Building Bazley's bound for ¹Σ⁺, ³Σ⁺ and ³Π in two electrons on charges 2 and 3/2 at R = 0.6 bohr

Two electrons move in the continuum around fixed point charges: X(1) and X(2) are a distance R apart, where R = 0.6. In atomic units Ĥ = h₁ + h₂ + 1/r₁₂, with h = −∇²/2 − 2/r_X(1) − (3/2)/r_X(2). Energies omit the Coulomb energy among the centres, 3/0.6 = 5. The point group is C∞v, of whose rotations about the z axis only multiples of 45° are used to sort the states. In each of the sectors ¹Σ⁺ (totally symmetric), ³Σ⁺ and ³Π (transforming like x), the levels are E₀ ≤ E₁ ≤ …, with each multiplet counted once. Which configurations carry the lower bound on E₀?

Bounds are rounded outwards (lower ones down, upper ones up). Gaps and percentages come from the printed numbers.

The states of h below −0.32 are counted by the eigenvalues above 1 of its Birman–Schwinger kernel. Expanding that in 1300 Sturmians, with a bound on the rest, shows that eigenvalue number 31 is at most 0.899, so there are only 30: 10×σ + 6×π + 3×δ + φ. Gaussian orbitals |i⟩ approximate those, and 5×σ + 3×π + δ more, marked °, allow for correlation. Bounds on their residuals prove h ≥ Σ eᵢ|i⟩⟨i| − 0.32(1 − P), where P projects on all 43. These are the main ones used below, with their radius about the centre of charge, their mean inverse distance from each kind of centre (which shows where they sit) and their e:

orbital | √⟨r²⟩ | ⟨1/r_X(1)⟩ | ⟨1/r_X(2)⟩ | e
1σ | 0.672 | 2.24 | 1.93 | −4.413
2σ | 1.37 | 1.07 | 1.13 | −1.741
1π | 1.66 | 0.79 | 0.78 | −1.448
3σ | 2.19 | 0.69 | 0.64 | −1.290
4σ | 3.5 | 0.44 | 0.45 | −0.736
5σ | 3.2 | 0.40 | 0.40 | −0.691
2π | 3.2 | 0.39 | 0.39 | −0.685
3π | 4.0 | 0.36 | 0.36 | −0.656
6σ | 4.6 | 0.33 | 0.32 | −0.606
7σ | 6.6 | 0.24 | 0.24 | −0.405
6π | 7.2 | 0.21 | 0.21 | −0.373
10σ | 7.9 | 0.19 | 0.19 | −0.351
11σ° | 4.0 | 0.57 | 0.63 | −0.125
7π° | 4.3 | 0.50 | 0.49 | −0.105
12σ° | 4.3 | 0.56 | 0.51 | −0.059
9π° | 1.2 | 1.74 | 1.51 | 2.210
14σ° | 1.1 | 1.67 | 2.97 | 2.516
15σ° | 1.0 | 3.80 | 1.63 | 3.050

Without repulsion a configuration has its bare energy, the sum of its e. A state with an electron outside P is only known to lie above −4.413 − 0.32 = −4.733, a ceiling on every bound from these orbitals. Bazley's projection restores part of the repulsion: by Cauchy–Schwarz, 1/r₁₂ is at least the operator that is (Q r₁₂ Q)⁻¹ on a set Q of configurations and 0 elsewhere, so that replacement lowers every level. A bound is set either by an eigenvalue of the matrix inside Q or by something left outside. Q starts from the lowest configuration. Each later step adds the lowest one outside if that holds the bound down, and otherwise the one that gains most at that step. The first few give a certificate: with their bare energies D on a diagonal and a rounded matrix M ≥ Q r₁₂ Q, completing squares in D + M⁻¹ − x leaves as many negative ones as there are eigenvalues below x. That is done with the exact M⁻¹ and shown rounded, without terms under 0.0005, and rounding M and x can leave it a little below the table's row for the same configurations. The conclusions use each table's last row, and not these short certificates.

¹Σ⁺ has 15·16/2 (σ⊗σ) + 9·10/2 (π⊗π) + 4·5/2 (δ⊗δ) + 1·2/2 (φ⊗φ) = 176 configurations. From above, 256 correlated Gaussians give −7.3893, which leaves 1.4367 to recover from bare (1σ)².

added to Q | its bare energy | bound set by | E₀ ≥ | recovered
(1σ)² | −4.413 − 4.413 = −8.826 | Q's matrix | −7.661 | 81.1%
1σ 3σ | −4.413 − 1.290 = −5.703 | Q's matrix | −7.631 | 83.2%
1σ 15σ° | −4.413 + 3.050 = −1.363 | Q's matrix | −7.614 | 84.4%
1σ 12σ° | −4.413 − 0.059 = −4.472 | Q's matrix | −7.602 | 85.2%
1σ 6σ | −4.413 − 0.606 = −5.019 | Q's matrix | −7.588 | 86.2%
1σ 14σ° | −4.413 + 2.516 = −1.897 | Q's matrix | −7.574 | 87.1%
1σ 10σ | −4.413 − 0.351 = −4.764 | Q's matrix | −7.557 | 88.3%
all 176 |  | Q's matrix | −7.453 | 95.6%

For the first three, with x = −7.616:

rows of M | rows of M⁻¹, to four decimals | diagonal of D + M⁻¹ − x
0.859  −0.236  −0.105 | 1.2228  0.1457  0.1521 | 0.0128
−0.236  2.110  −0.124 | 0.1457  0.4949  0.0796 | 2.4079
−0.105  −0.124  0.963 | 0.1521  0.0796  1.0653 | 7.3183

The quadratic form is about 7.318(v₃ + 0.021v₁ + 0.011v₂)² + 2.407(v₂ + 0.060v₁)² + 0.0010v₁². Outside Q nothing is below 1σ 2σ at −6.154, so E₀ ≥ −7.616, against the table's −7.614.

³Σ⁺ has 15·14/2 (σ⊗σ) + 9·8/2 (π⊗π) + 4·3/2 (δ⊗δ) = 147 configurations. From above, 256 correlated Gaussians give −5.4160, which leaves 0.7380 to recover from bare 1σ 2σ.

added to Q | its bare energy | bound set by | E₀ ≥ | recovered
1σ 2σ | −4.413 − 1.741 = −6.154 | 1σ 3σ | −5.703 | 61.1%
1σ 3σ | −4.413 − 1.290 = −5.703 | Q's matrix | −5.493 | 89.6%
1σ 4σ | −4.413 − 0.736 = −5.149 | Q's matrix | −5.483 | 90.9%
2σ 3σ | −1.741 − 1.290 = −3.031 | Q's matrix | −5.474 | 92.1%
1σ 11σ° | −4.413 − 0.125 = −4.538 | Q's matrix | −5.469 | 92.8%
1σ 7σ | −4.413 − 0.405 = −4.818 | Q's matrix | −5.464 | 93.5%
1σ 14σ° | −4.413 + 2.516 = −1.897 | Q's matrix | −5.461 | 93.9%
all 147 |  | Q's matrix | −5.424 | 98.9%

For the first three, with x = −5.484:

rows of M | rows of M⁻¹, to four decimals | diagonal of D + M⁻¹ − x
1.512  −0.022  −0.378 | 0.6805  0.0062  0.0761 | 0.0105
−0.022  2.146  0.023 | 0.0062  0.4661  −0.0025 | 0.2471
−0.378  0.023  3.378 | 0.0761  −0.0025  0.3046 | 0.6396

The quadratic form is about 0.640(v₃ + 0.119v₁ − 0.004v₂)² + 0.247(v₂ + 0.026v₁)² + 0.0013v₁². Outside Q nothing is below 1σ 5σ at −5.104, so E₀ ≥ −5.484, against the table's −5.483.

³Π has 15·9 (σ⊗π) + 9·4 (π⊗δ) + 4·1 (δ⊗φ) = 175 configurations. From above, 256 correlated Gaussians give −5.2209, which leaves 0.6401 to recover from bare 1σ 1π.

added to Q | its bare energy | bound set by | E₀ ≥ | recovered
1σ 1π | −4.413 − 1.448 = −5.861 | Q's matrix | −5.279 | 90.9%
1σ 3π | −4.413 − 0.656 = −5.069 | Q's matrix | −5.270 | 92.3%
1π 3σ | −1.448 − 1.290 = −2.738 | Q's matrix | −5.265 | 93.1%
1σ 7π° | −4.413 − 0.105 = −4.518 | Q's matrix | −5.260 | 93.9%
1σ 6π | −4.413 − 0.373 = −4.786 | Q's matrix | −5.255 | 94.7%
1σ 9π° | −4.413 + 2.210 = −2.203 | Q's matrix | −5.251 | 95.3%
3σ 9π° | −1.290 + 2.210 = 0.920 | Q's matrix | −5.250 | 95.5%
all 175 |  | Q's matrix | −5.227 | 99.0%

For the first three, with x = −5.265:

rows of M | rows of M⁻¹, to four decimals | diagonal of D + M⁻¹ − x
1.717  −0.473  −0.228 | 0.6096  0.0757  0.0478 | 0.0136
−0.473  3.783  0.044 | 0.0757  0.2738  0.0018 | 0.4698
−0.228  0.044  2.840 | 0.0478  0.0018  0.3559 | 2.8829

The quadratic form is about 2.883(v₃ + 0.017v₁ + 0.001v₂)² + 0.470(v₂ + 0.161v₁)² + 0.0006v₁². Outside Q nothing is below 1σ 2π at −5.098, so E₀ ≥ −5.265.

Taking out of the full Q every configuration with an orbital of one symmetry lowers the bounds by:

orbitals | ¹Σ⁺ | ³Σ⁺ | ³Π
σ | 1.373 (to bare (1σ)²) | 0.730 (to bare 1σ 2σ) | 0.634 (to bare 1σ 1π)
π | 0.046 | 0.008 | 0.634 (to bare 1σ 1π)
δ | 0.001 | under 0.001 | 0.007
φ | under 0.001 | unused | under 0.001

The full bounds took 16 s. In the vector that attains each (uncertified), the slack comes from the projected repulsion and from replacing h by e. Those two parts reach from the unrounded bound up to that vector's own true energy, and so need not add up to the gap to the Gaussians' upper bound. That gap is also given relative to the ionization energy (the ion's ground energy, from a separate trial function, less this level's upper bound: −4.412 + 7.389 = 2.977 for ¹Σ⁺, −4.412 + 5.416 = 1.004 for ³Σ⁺, −4.412 + 5.220 = 0.808 for ³Π).

sector | leading weights | true − projected repulsion | ⟨h₁ + h₂⟩ − bare | gap
¹Σ⁺ | (1σ)² 0.982, 1σ 3σ 0.010 | 1.3652 − 1.2973 = 0.0679 | 0.0032 | 0.0637 (2.1%)
³Σ⁺ | 1σ 2σ 0.957, 1σ 4σ 0.032, 1σ 11σ° 0.0035 | 0.6839 − 0.6777 = 0.0062 | 0.0032 | 0.0080 (0.80%)
³Π | 1σ 1π 0.937, 1σ 3π 0.052, 1σ 7π° 0.0044 | 0.5804 − 0.5762 = 0.0042 | 0.0031 | 0.0061 (0.75%)